Exactly solvable pieces for the mixed-spin (1/2, 3/2) Heisenberg model on the square-kagome lattice with the short diagonals of its octagons, J = (−1, 1/2, 3/4, 3/4)

Spins 1/2 (A sites) and 3/2 (B sites) sit on the infinite square-kagome lattice with the short diagonals of its octagons. Its 2D cell has six sites (A1, A2, B1 to B4), and B2(1,0) is B2 shifted by (1,0) cells. Each cell's 20 bonds form four symmetry classes:
class 1, J₁ = −1: A1–B1, A1–B2, A1–B3, A1–B4, A2–B1, A2–B2(1,0), A2–B3(1,−1), A2–B4(0,−1) (making a connected net)
class 2, J₂ = 1/2: B1–B2, B1–B4(0,−1), B2–B3(0,−1), B3–B4 (making squares)
class 3, J₃ = 3/4: A1–A2, A1–A2(−1,0), A1–A2(0,1), A1–A2(−1,1) (short diagonals, making a connected net)
class 4, J₄ = 3/4: B1–B2(1,0), B1–B4, B2–B3, B3–B4(−1,0) (short diagonals, making squares)
H = Σ J Sᵢ·Sⱼ counts each bond once, with ħ = 1. Bound the ground-state energy per site, e.

Decimal bounds are rounded outwards (lower ones down, upper ones up). Gaps and percentages come from the printed numbers.

Let cₖ be the mean of ⟨S·S⟩ over class k. The classes have 4/3, 2/3, 2/3 and 2/3 bonds per site, so e = −(4/3)c₁ + (1/3)c₂ + (1/2)c₃ + (1/2)c₄. An operator inequality on a small piece, averaged over its symmetry copies, constrains c₁, c₂, c₃ and c₄ in any state. Minimizing e under such constraints gives a lower bound. A piece's sites are numbered as listed, and a sum of spins shares its letter with its quantum number.

Single bonds allow −5/4 ≤ c₁ ≤ 3/4 for spins 1/2 and 3/2, −15/4 ≤ c₂, c₄ ≤ 9/4 for spins 3/2 and 3/2 and −3/4 ≤ c₃ ≤ 1/4 for spins 1/2 and 1/2, so e ≥ −9/2, with the optimum c = (3/4, −15/4, −3/4, −15/4).

Stars.
(a) On the three-arm star {B1, B2, B4, B2(1,0)}, K = S₂+S₃+S₄ and T = S₁+K give S₁·K = (1/2)T(T+1) − (1/2)K(K+1) − 15/8, with minimum −33/4 at (K, T) = (9/2, 3) (next −27/4 at (7/2, 2), then −21/4 at (5/2, 1)). Its bonds 1–2 (class 2) and 1–3, 1–4 (class 4) give c₂ + 2c₄ ≥ −33/4, which the last optimum's −45/4 violates.
(b) On the four-arm star {A1, A2, A2(−1,0), A2(0,1), A2(−1,1)}, K = S₂+S₃+S₄+S₅ and T = S₁+K give S₁·K = (1/2)T(T+1) − (1/2)K(K+1) − 3/8, with minimum −3/2 at (K, T) = (2, 3/2) (next −1 at (1, 1/2), then 0 at (0, 1/2)). Its four bonds of class 3 give 4c₃ ≥ −3/2, which the last optimum's −3 violates.
(c) On the four-arm star {B1, B2, B4, B2(1,0), B4(0,−1)}, K = S₂+S₃+S₄+S₅ and T = S₁+K give S₁·K = (1/2)T(T+1) − (1/2)K(K+1) − 15/8, with minimum −21/2 at (K, T) = (6, 9/2) (next −9 at (5, 7/2), then −15/2 at (4, 5/2)). Its bonds 1–2, 1–5 (class 2) and 1–3, 1–4 (class 4) give 2c₂ + 2c₄ ≥ −21/2, which the last optimum's −15 violates.
By c₁ ≤ 3/4, (a), (b) and (c), e = (4/3)(−c₁) + (1/6)(c₂ + 2c₄) + (1/8)(4c₃) + (1/12)(2c₂ + 2c₄) ≥ −1 − 11/8 − 3/16 − 7/8 = −55/16, now at c = (3/4, −9/4, −3/8, −3).

Simplices gain nothing, as c = (3/4, −9/4, −3/8, −3) still satisfies all 3 inequalities kept for these pieces, which aren't listed here.

Complete multipartite pieces.
(d) On the square {A1, A1(1,0), A2, A2(0,1)} (opposite corners first), K = S₁+S₂, L = S₃+S₄ and T = K+L give K·L = (1/2)T(T+1) − (1/2)L(L+1) − (1/2)K(K+1), with minimum −2 at (K, L, T) = (1, 1, 0) (next −1 at (1, 1, 1)). Its four bonds of class 3 give 4c₃ ≥ −2, which the last optimum's −3/2 satisfies.
They gain nothing, as c = (3/4, −9/4, −3/8, −3) still satisfies all 9 inequalities kept for these pieces. The others aren't listed here.

Pieces with weighted inner bonds.
(e) On the square pyramid {A1, B1, B3, B2, B4}, K = S₂+S₃, L = S₄+S₅, M = K+L and T = S₁+M give −4S₁·M + K·L = −2T(T+1) + (5/2)M(M+1) − (1/2)L(L+1) − (1/2)K(K+1) + 3/2, with minimum −13 at (K, L, M, T) = (3, 3, 1, 3/2) and (3, 3, 2, 5/2) (next −12 at (3, 3, 0, 1/2) and (3, 3, 3, 7/2)). Its bonds 1–2, 1–3, 1–4, 1–5 (class 1), 2–4, 3–5 (class 2) and 2–5, 3–4 (class 4), counted with their weights, give −16c₁ + 2c₂ + 2c₄ ≥ −13, which the last optimum's −45/2 violates.
By (a), (b) and (e), e = (1/6)(c₂ + 2c₄) + (1/8)(4c₃) + (1/12)(−16c₁ + 2c₂ + 2c₄) ≥ −11/8 − 3/16 − 13/12 = −127/48, now at c = (5/32, −9/4, −3/8, −3).

Trial states give upper bounds.
Put A2, B2 and B4 down and A1, B1 and B3 up in every cell. Then 4 of 8, 4 of 4, 4 of 4 and 4 of 4 bonds are antiparallel, so c = (0, −9/4, −1/4, −9/4) and e ≤ −2.
On each antiparallel bond of class 2, 3 or 4, with i up and j down, now apply exp(−2iθ SˣᵢSʸⱼ), and write s = sin θ, u = cos θ. These gates commute, and a partner of spin S shortens a site's mean spin by u^(2S). Summing 2S over a site's partners gives m = 4 (A1, A2) and 12 (B1, B2, B3, B4). With g = uᵐ⁻¹, a gated bond's ⟨S·S⟩ is multiplied by gᵢgⱼ + s(gᵢ + gⱼ), and any other's by u^(2S) for each partner that its ends don't share:
  c₁ = 0
  c₂ = −(9/4)u²² − (9/2)su¹¹
  c₃ = −(1/4)u⁶ − (1/2)su³
  c₄ = −(9/4)u²² − (9/2)su¹¹
At s = 0.09, c ≈ (0, −2.4447, −0.2884, −2.4447) and e ≤ −2.1814.
Or isolate the bond {A1, A2} and the square {B1, B3(1,0), B4, B2(1,0)}, repeated in every cell. Rotation-averaged ground states make all other bonds vanish. On {B1, B3(1,0), B4, B2(1,0)}, K = S₁+S₂, L = S₃+S₄ and T = K+L give (3/4)K·L = (3/8)T(T+1) − (3/8)L(L+1) − (3/8)K(K+1), with minimum −9 at (K, L, T) = (3, 3, 0). So e ≤ (−9/16 − 9)/6 = −51/32 = −1.59375.

Each row keeps the pieces above it, except in the last column. Gaps run from the exact fractions above to the −2.1814 of the gated state, relative to its magnitude.
pieces added | inequalities kept for these pieces (the strongest for each left side) | e ≥ | gap | e ≥ from these and single bonds
single bonds | 8 | −4.5000 | 106% | −4.5000
stars | 22 | −3.4375 | 58% | −3.4375
simplices | 3 | −3.4375 | 58% | −4.5000
complete multipartite pieces | 9 | −3.4375 | 58% | −3.7500
pieces with weighted inner bonds | 180 | −2.6459 | 21% | −2.8066
The last column also rests on:
  2c₂ + 2c₄ ≥ −12, from equal weights on the square {B1, B3, B2, B4} (opposite corners first)
  4c₄ ≥ −12, from equal weights on the square {B1, B3(1,0), B4, B2(1,0)} (opposite corners first)
  −4c₁ + 3c₃ ≥ −9/4, from weights 3 (2–3) and −2 (1–2, 1–3) on the triangle {B1, A1, A2}
  −8c₁ + 2c₂ + 2c₄ ≥ −12, from weights 1 (2–4, 2–5, 3–4, 3–5) and −2 (1–2, 1–3, 1–4, 1–5) on the square pyramid {A1, B1, B3, B2, B4}
  13c₁ + 7c₂ + 14c₄ ≥ −117/2, from weights 7 (1–2, 1–3, 1–4, 1–5) and 3 (3–4, 3–5) on the 5-site piece {B1, B2(1,0), A1, B2, B4}
  for complete multipartite pieces, e = (4/3)(−c₁) + (1/8)(4c₃) + (1/6)(2c₂ + 2c₄) + (1/24)(4c₄) ≥ −1 − 1/4 − 2 − 1/2 = −15/4
  for pieces with weighted inner bonds, e = (1/6)(−4c₁ + 3c₃) + (5/112)(−8c₁ + 2c₂ + 2c₄) + (13/336)(−16c₁ + 2c₂ + 2c₄) + (1/42)(13c₁ + 7c₂ + 14c₄) ≥ −3/8 − 15/28 − 169/336 − 39/28 = −943/336
Of the inequalities kept in all rows together, 204 aren't printed above, as no bound in the table needs them.

So −2.6459 ≤ e ≤ −2.1814. The gated state leaves slack 0.9159 in (a), 0.3464 in (b) and 3.2212 in (e). Multiplied by 1/6, 1/8 and 1/12, that is 33%, 9% and 58% of the gap of 0.4645. With e ≤ −2.1814, single bonds and the lettered inequalities force −0.193 ≤ c₁ ≤ 0.599; c₂ ≤ 2.037; c₃ ≥ −0.375; c₄ ≤ −0.856.

Varying J₄ alone also uses:
  2c₂ ≥ −6, from equal weights on the two-arm star {B1, B2, B4(0,−1)}
  2c₄ ≥ −6, from equal weights on the two-arm star {B1, B4, B2(1,0)}
  −4c₁ + c₂ ≥ −15/4, from weights 1 (2–3) and −2 (1–2, 1–3) on the triangle {A1, B1, B2}
The bound is then a broken line:
J₄ | optimal c | e ≥
0 to 1/4 | (3/16, −3, −3/8, −2) | −23/16 − (4/3)J₄
1/4 to 1/2 | (5/32, −3, −3/8, −9/4) | −67/48 − (3/2)J₄
1/2 to 2 | (5/32, −9/4, −3/8, −3) | −55/48 − 2J₄